An entropy bound for a polygonal well

(a) A particle in the plane has H = −∇² + N (ħ²/2m = 1), where N = max[3y − 2x, −3x − 2y, −2y, x]. Enclose its lowest energy E₀.
(b) As in (a), with N = max[3y − 2x, −3x − 2y, −2y, 3x].
(c) As in (a), with N = max[3y − 2x, −3x − 2y, −2y, 6x].

Bounds are rounded outwards (lower ones down, upper ones up). Percentage gaps come from the rounded numbers as printed.

(a) Cut the polygon N ≤ 1 into triangles from the origin. The polygon's sides are
  3y − 2x = 1 from (1, 1) to (−5/13, 1/13): area 3/13, |∇N|² = 13
  −3x − 2y = 1 from (−5/13, 1/13) to (0, −1/2): area 5/52, |∇N|² = 13
  −2y = 1 from (0, −1/2) to (1, −1/2): area 1/4, |∇N|² = 4
  x = 1 from (1, −1/2) to (1, 1): area 3/4, |∇N|² = 1
So its area is A = 3/13 + 5/52 + 1/4 + 3/4 = 69/52, and |∇N|² has the mean μ = (3 + 5/4 + 1 + 3/4)/(69/52) = 104/23.

The logarithmic Sobolev inequality and Gibbs's principle give βE₀ ≥ 2 + ln(πβ/Z) for every β > 0, where Z = ∫exp(−βN) = 2A/β². The best β makes the right side 3. The logarithmic Sobolev bound is E₀ ≥ 3(π/(2eA))^(1/3) = 3(26π/(69e))^(1/3) > 2.27.

The state exp(−aN²/2) has the energy μa + √(π/(4a)). The best width of the trial state gives E₀ ≤ 3(πμ/16)^(1/3) = 3(13π/46)^(1/3) < 2.89.

So 2.27 ≤ E₀ ≤ 2.89, a gap of 21% of the upper bound. A grid gives about 2.44 (uncertified).

(b) The polygon's sides are
  3y − 2x = 1 from (1/3, 5/9) to (−5/13, 1/13): area 14/117, |∇N|² = 13
  −3x − 2y = 1 from (−5/13, 1/13) to (0, −1/2): area 5/52, |∇N|² = 13
  −2y = 1 from (0, −1/2) to (1/3, −1/2): area 1/12, |∇N|² = 4
  3x = 1 from (1/3, −1/2) to (1/3, 5/9): area 19/108, |∇N|² = 9
So its area is A = 14/117 + 5/52 + 1/12 + 19/108 = 667/1404, and |∇N|² has the mean μ = (14/9 + 5/4 + 1/3 + 19/12)/(667/1404) = 6630/667.

The logarithmic Sobolev bound is E₀ ≥ 3(π/(2eA))^(1/3) = 3(702π/(667e))^(1/3) > 3.20.

The best width of the trial state gives E₀ ≤ 3(πμ/16)^(1/3) = 3(3315π/5336)^(1/3) < 3.75.

So 3.20 ≤ E₀ ≤ 3.75, a gap of 15% of the upper bound. A grid gives about 3.36 (uncertified).

(c) The polygon's sides are
  3y − 2x = 1 from (1/6, 4/9) to (−5/13, 1/13): area 43/468, |∇N|² = 13
  −3x − 2y = 1 from (−5/13, 1/13) to (0, −1/2): area 5/52, |∇N|² = 13
  −2y = 1 from (0, −1/2) to (1/6, −1/2): area 1/24, |∇N|² = 4
  6x = 1 from (1/6, −1/2) to (1/6, 4/9): area 17/216, |∇N|² = 36
So its area is A = 43/468 + 5/52 + 1/24 + 17/216 = 433/1404, and |∇N|² has the mean μ = (43/36 + 5/4 + 1/6 + 17/6)/(433/1404) = 7644/433.

The logarithmic Sobolev bound is E₀ ≥ 3(π/(2eA))^(1/3) = 3(702π/(433e))^(1/3) > 3.69.

The best width of the trial state gives E₀ ≤ 3(πμ/16)^(1/3) = 3(1911π/1732)^(1/3) < 4.55.

So 3.69 ≤ E₀ ≤ 4.55, a gap of 19% of the upper bound. A grid gives about 3.95 (uncertified).